The electric field gradient at N3 in diketopyrrolopyrrole from energy bounds alone

Diketopyrrolopyrrole, C₆H₄N₂O₂, has the SMILES O=C1NC=C2C(=O)NC=C12, whose order numbers its heavy atoms. It is held planar, with these (y, z) in Å and their images under (y, z) → (−y, −z): O1 (0.76, 2.88), C2 (0.17, 1.82), N3 (−1.26, 1.70), C4 (−1.69, 0.39), C5 (−0.59, −0.42). Hydrogens lie on the outer bisectors, with N–H = 1.01 Å and C–H = 1.09 Å. Ĥ is the Coulomb Hamiltonian of 8 of its 12 valence π electrons (62 electrons in all are frozen) in 8 orbitals: π₃² π₄² π₅² π₆² of Hartree–Fock (RHF) in 6-31G, and the 4 virtual π combinations closest to the STO-3G space. Its rounded integrals define a finite-basis problem, not the continuum one. Energies are in mEh, with totals counted from E(RHF) = −487.926 Eh. The Fock levels are π₃ −499, π₄ −488 (28% each on O1 and O7), π₅ −396 (25% each on C10 and C5), π₆ −301 (17% each on C10 and C5), π₇ 98 (25% each on C4 and C9), π₈ 215 (17% each on C2 and C6), π₉ 333 (20% each on C2 and C6) and π₁₀ 386 (26% each on C10 and C5). Percentages are uncertified weights of orbitals on atoms and, below, of vectors in excitations i → a of the RHF determinant (only the largest are listed).

ψ is the lowest of 900 ¹Ag states (in C₂h), and A is the electric field gradient at N3, Σq(3x² − r²)/r⁵ over all other charges q, about that nucleus, averaged over its C₂h images (in a.u.). Operators are projected on these states. Enclose ⟨A⟩ in ψ from the concavity of the lowest energy of Ĥ + λA, using a sharp floor under the second level and these trial states, found anew at each λ in fixed orbitals: configuration interaction truncated by excitation rank. Bounds are rounded outwards. Widths are taken from the printed bounds; other table entries, intermediate steps and diagnostics use unrounded values.

As exceptions, the worked example's bounds on ⟨A⟩, its δ, each λ* and ratios quoted in the text come from the printed numbers. The Ritz bound U is rounded up, and Temple's L down.

Shell by shell, RHF gives 1.0974 (nuclei and frozen electrons) − 2×0.2899 (π₃) − 2×0.1004 (π₄) − 2×0.5057 (π₅) − 2×0.1428 (π₆) ≈ −0.980. A's spectrum lies between A₋ = −2.21 and A₊ = 1.19. With ψ as a trial state, the lowest ¹Ag level of Ĥ + λ(A + 0.98) obeys E₀(λ) ≤ E₀(0) + λ(⟨A⟩ + 0.98). So ⟨A⟩ is enclosed by a Ritz bound U ≥ E₀(0) and Temple's L = E − σ²/(β − E) ≤ E₀(±λ), where E and σ are a trial state's mean energy and spread. β is the second level (at λ = 0, 80% π₅ → π₇) rounded down, and is proved by an untimed Cholesky factorization after lifting the lowest state. λ is in mEh per a.u.

CISDT (289 functions) has U = −62.4. At λ = 100, L = −75.22 − 68.018²/(210 + 75.22) ≈ −91.5, so ⟨A⟩ ≥ −0.98 + (−91.5 + 62.4)/100 ≈ −1.28. At λ = −100, L = −74.65 − 65.579²/(112 + 74.65) ≈ −97.7, so ⟨A⟩ ≤ −0.98 + (−62.4 + 97.7)/100 ≈ −0.62.
λ | E | σ | β | L | ⟨A⟩
−500 | −411.4 | 121 | −329 | −588.3 | ≤ 0.08
−200 | −115.7 | 63.9 | 31 | −143.6 | ≤ −0.57
−100 | −74.6 | 65.6 | 112 | −97.7 | ≤ −0.62
−50 | −65.1 | 67.2 | 146 | −86.6 | ≤ −0.49
−20 | −62.7 | 67.9 | 163 | −83.2 | ≤ 0.06
0 | −62.4 | 68.2 | 174 | −82.2 | –
20 | −63.1 | 68.4 | 184 | −82.1 | ≥ −1.97
50 | −66.0 | 68.4 | 196 | −83.9 | ≥ −1.41
100 | −75.2 | 68.0 | 210 | −91.5 | ≥ −1.28
200 | −108.7 | 66.9 | 171 | −124.7 | ≥ −1.30
500 | −296.5 | 84.0 | −58 | −326.1 | ≥ −1.51

Summed over excited states, the uncertified curvature −E₀″(0) is χ = 2×0.233²/289 (53% π₆ → π₈) + 2×0.229²/467 (29% π₆ → π₁₀) + 2×0.435²/475 (53% π₅ → π₉) + 2×0.285²/571 (23% π₅² → π₇²) + … ≈ 0.00247. If the uncertainty δ = U − L(0) = 19.8 and χ stayed constant, ±λ would give a width of 2δ/λ + χλ, which is least, 0.63, at λ* = √(39.6/0.00247) ≈ 130. Of the actual 0.66, rounding aside, about 52% comes from the errors of L, 39% from curvature and the rest from the error of U.

For each trial space, trying round λ in a range set by λ*, the excitation gap and A's spread, and with the width in units of 0.0106, the distance from RHF's −0.9801 to the uncertified true −0.9907:
trial | dimension | ms each | δ | λ* | best λ tried | lower | upper | width
RHF | 1 | <0.1 | 300 | 490 | 200, −100 | A₋ | A₊ | 320
CISD | 81 | 0.9 | 25 | 140 | ±100 | −1.37 | −0.47 | 85
CISDT | 289 | 7 | 20 | 130 | ±100 | −1.28 | −0.62 | 62
CISDTQ | 611 | 40 | 0.82 | 26 | ±20 | −1.06 | −0.92 | 13
CISDTQ5 | 819 | 94 | 0.44 | 19 | ±20 | −1.037 | −0.942 | 9.0
CISDTQ56 | 891 | 91 | 0.0057 | 2.1 | ±2 | −0.997 | −0.985 | 1.1

From CISDT to CISDTQ56, δ shrinks 3500-fold and the width 55-fold. The RHF value, −0.9801, is first excluded by CISDTQ56, and that proves that correlation in this space lowers ⟨A⟩ by 0.004 to 0.017 a.u. ⟨A⟩ is negative, as CISD is the first to prove. Of the uncertified shift, −0.0106, changes of occupation (chiefly π₄ −0.038, π₅ −0.029, π₆ −0.089, π₇ +0.086 and π₈ +0.044) supply 0.0171. The other −0.0277 is off-diagonal, A_pq times the density matrix, with its largest terms from π₆–π₈ (2×0.231×(−0.0402) ≈ −0.019), π₅–π₇ (2×0.111×(−0.0377) ≈ −0.0084) and π₃–π₈ (2×0.325×0.00724 ≈ 0.0047).